Temple and Schur bounds for Mn₄ as a cubane

All 4 sites are Mn²⁺ (s = 5/2). H = Σ J Sᵢ·Sⱼ over 6 bonds (model values, cm⁻¹):
J = 6 on 1–2, 1–3, 1–4, 2–3
J = 5 on 2–4
J = 4 on 3–4
Bound E(S), the lowest energy of total spin S, and find the ground state's spin.

Bounds are rounded outwards (lower ones down, upper ones up), and the squared elements w and the terms of Schur's sum are rounded up. Errors and differences come from the printed numbers.

With S(…) summing spins, H is H₀ = 4 S₃·S₄ + 6 S₁·S(3,4) + 6 S(1,3,4)·S₂ plus V = −S₂·S₄. If S(3,4) and S(1,3,4) have spins a and b, H₀ has Kambe's levels ε = −a(a+1) + 3 S(S+1) − 87.5. Also −S₂·S₄ ≥ −(5/2)×(5/2) = −6.25.

By Weyl, a sector's nth level is at least its nth ε − 6.25; ρ is this bound for n = 2. Its first Kambe state has ⟨H⟩ = η ≥ E, where each bond of V adds J × projection factors × the dot product of the groups it joins. V's squared elements w to other states follow from 6j symbols, and only nonzero ones are listed. Temple gives E ≥ η − Σw/(ρ − η) if η < ρ. The Schur complement gives E ≥ L if L < ρ and Σ w/(ε − 6.25 − L) ≤ η − L.

S = 0, 6 multiplets: (a, b) = (5, 5/2) at ε = −117.5, (4, 5/2) at −107.5, (3, 5/2) at −99.5, (2, 5/2) at −93.5, …
  η = −117.5 − 1×(6/7)×(−35/4) = −110, and ρ = −113.75.
  To (4, 5/2) at −107.5: w < 1.91
  Temple fails, as η ≥ ρ.
  Schur: L = −114.205 works, as 1.91/0.455 ≤ 4.1979 ≤ 4.205.

S = 1, 15 multiplets: (a, b) = (5, 5/2) at ε = −111.5, (5, 7/2) at −111.5, (4, 3/2) at −101.5, (4, 5/2) at −101.5, …
  η = −111.5 − 1×(6/7)×(−31/4) = −734/7, between −104.8572 and −104.8571. The lowest ε is degenerate, so Weyl's E ≥ −117.75 stands.

S = 2, 21 multiplets: (a, b) = (5, 5/2) at ε = −99.5, (5, 7/2) at −99.5, (5, 9/2) at −99.5, (4, 3/2) at −89.5, …
  η = −99.5 − 1×(6/7)×(−23/4) = −662/7, between −94.5715 and −94.5714. The lowest ε is degenerate, so Weyl's E ≥ −105.75 stands.

Diagonalization certifies −110.26242 ≤ E(0) ≤ −110.26241. Errors from that upper end, relative to η − E ≈ −110 + 110.26241 = 0.26241, with Schur and Ritz keeping the lowest Kambe states exactly:
  Weyl: ≥ −123.75 (5140%)
  1 state: ≥ −114.205 (1502%), ≤ −110 (100%)
  2 states: ≥ −110.299 (14%), ≤ −110.246 (6.3%)
  3 states: ≥ −110.26301 (0.23%), ≤ −110.26159 (0.31%)
  5 states: ≥ −110.26243 (<0.01%), ≤ −110.26241 (<0.01%)
With the true second level, about −103.335, in place of ρ, Temple's formula would give −110 − 1.91/6.665 ≈ −110.287, an error of 9.4%.

For other spins Weyl gives E(3) ≥ −87.75 from (5, 5/2), E(4) ≥ −63.75 from (5, 5/2), E(5) ≥ −33.75 from (5, 5/2), and no less for the rest. That leaves S = 0 and 1 open. With every sector diagonalized, E(0) ≤ −110.26241 and any other spin has E ≥ −106.2978, so 0 is lowest, by at least 3.96461 cm⁻¹.